Is there a bond in the 12oσ state of OH⁸⁺?

An electron in ℝ³ has H = −½Δ − 8/r_A − 1/r_B in atomic units, with A and B fixed R apart. In ξ = (r_A+r_B)/R and η = (r_B−r_A)/R, the level that becomes 12o in the united atom, 12oσ, has axial angular momentum m = 0, no node in ξ and 11 nodes in η. With its energy E(R), does W = E + 8/R have a well, or dip under its limit at infinite R?

Bounds are rounded outwards (lower ones down, upper ones up), with the well's depth rounded down and distances after "good to" up. The percentage comes from the printed numbers.

The levels 1sσ, 2pσ, … differ only in η nodes and never cross. At large R the first 11 go to A's n = 1 to 10 and B's n = 1, so 12oσ ends at −32/121 on A, with n = 11 and parabolic numbers n₁ = 0, n₂ = 10. There W ≈ −32/121 + 7/R − 165/(8R²) − 1815/(4R³) (uncertified), which repels at long range through the charges 1 and 7 of the fragments.

With E = −2p²/R², 2r_Ar_B(H−E) is the sum of X = −∂(ξ²−1)∂ + p²(ξ²−1) − 9Rξ on ξ > 1 and Y = −∂(1−η²)∂ + p²(1−η²) − 7Rη on |η| < 1. X's lowest eigenvalue α and Y's twelfth β grow with p and cancel at the level, so 12oσ lies above a trial energy exactly when α + β > 0 there. On Laguerre and Legendre series, X and Y are diagonal plus a sum of squares. Dropping the squares beyond a cut gives exact floors under α and β, and zeroing the coefficients beyond it gives ceilings.
An uncertified scan of the curve suggests three distances, and their energies the trial value W = −0.143, where p² = 4R + 0.0715R²:
R = 35, p² ≈ 227.59: α ≥ −296.4 and β ≥ 296.9, so α + β ≥ 0.5.
R = 40, p² ≈ 274.40: α ≤ −338.7 and β ≤ 338.3, so α + β ≤ −0.4.
R = 45, p² ≈ 324.79: α ≥ −381.2 and β ≥ 382.2, so α + β ≥ 1.
So W is under −0.143 at 40 but above it at 35 and 45, and has a minimum between. Shorter cuts at N Laguerre and L Legendre terms show how many that takes:
N | L | W(35) ≥ | W(40) ≤ | W(45) ≥ | well? | time
2 | 17 | −0.5625 | −0.0877 | −1.3888 | undecided | 20 ms
2 | 19 | −0.4244 | −0.1119 | −0.9325 | undecided | 20 ms
3 | 21 | −0.2157 | −0.1312 | −0.5001 | undecided | 20 ms
3 | 24 | −0.1469 | −0.1436 | −0.2521 | undecided | 20 ms
3 | 27 | −0.1422 | −0.1445 | −0.1413 | yes | 20 ms
4 | 30 | −0.1413 | −0.1446 | −0.1402 | yes | 20 ms

Closer triples narrow it. W(38) is at least 0.00036 under W(37) and 0.00034 under W(39). W(38) is at least 3.7×10⁻⁶ under W(37.8) and 2.4×10⁻⁵ under W(38.2). W(37.92) is at least 2.1×10⁻⁷ under W(37.9) and 8.0×10⁻⁸ under W(37.94). So a minimum lies within 0.02 of 37.92, where W ≤ −0.1457.

Here are more enclosures along 12oσ. The kinetic energy T, and W's slope, which the virial theorem gives as −(W+T)/R from unrounded values, are uncertified.
R | E | W + 32/121 | T | slope
23 | [−0.356, −0.355] | [0.256, 0.258] | 0.545 | −0.023
30 | [−0.3798, −0.3797] | [0.1513, 0.1515] | 0.365 | −0.0084
38 | [−0.3563, −0.3562] | [0.1186, 0.1188] | 0.144 | 5.5×10⁻⁵
48.2 | [−0.3042, −0.3041] | [0.1262, 0.1264] | 0.138 | 8×10⁻⁶
61 | [−0.2898, −0.2897] | [0.1058, 0.1060] | 0.250 | −0.0015
95 | [−0.2780, −0.2779] | [0.0706, 0.0708] | 0.261 | −0.00070

To cover the gaps between these points, note that the product RE falls as R grows, with slope −T. So a floor under E at R keeps W ≥ −0.152 inwards as far as (RE + 8)/(−0.152):
E(48.2) ≥ −0.305 gives RW ≥ −6.701, good to 44.1.
E(44.1) ≥ −0.323 gives RW ≥ −6.2443, good to 41.1.
E(41.1) ≥ −0.3384 gives RW ≥ −5.90824, good to 38.9.
E(38.9) ≥ −0.3511 gives RW ≥ −5.65779, good to 37.3.
E(37.3) ≥ −0.3601 gives RW ≥ −5.43173, good to 35.8.
E(35.8) ≥ −0.367 gives RW ≥ −5.1386, good to 33.9.
E(33.9) ≥ −0.374 gives RW ≥ −4.6786, good to 30.8.
E(30.8) ≥ −0.38 gives RW ≥ −3.704, good to 24.4.
E(24.4) ≥ −0.366 gives RW ≥ −0.9304, good to 7.
E(7) ≥ −0.285 gives RW ≥ 6.005, good to 0.
That is 10 steps. W ≥ −0.147 takes 21 steps (0.3 s). W ≥ −0.1459 takes 50 steps (0.7 s).

So the least W for R ≤ 48.2 is in [−0.1459, −0.1457], a gap of 2.7% of the depth 0.00750 that comes next. Leaving the well outwards costs at least 0.00750 hartree, as W(48.2) ≥ −0.1382. Its bottom is at least 0.11 above −32/121, so this well is only metastable.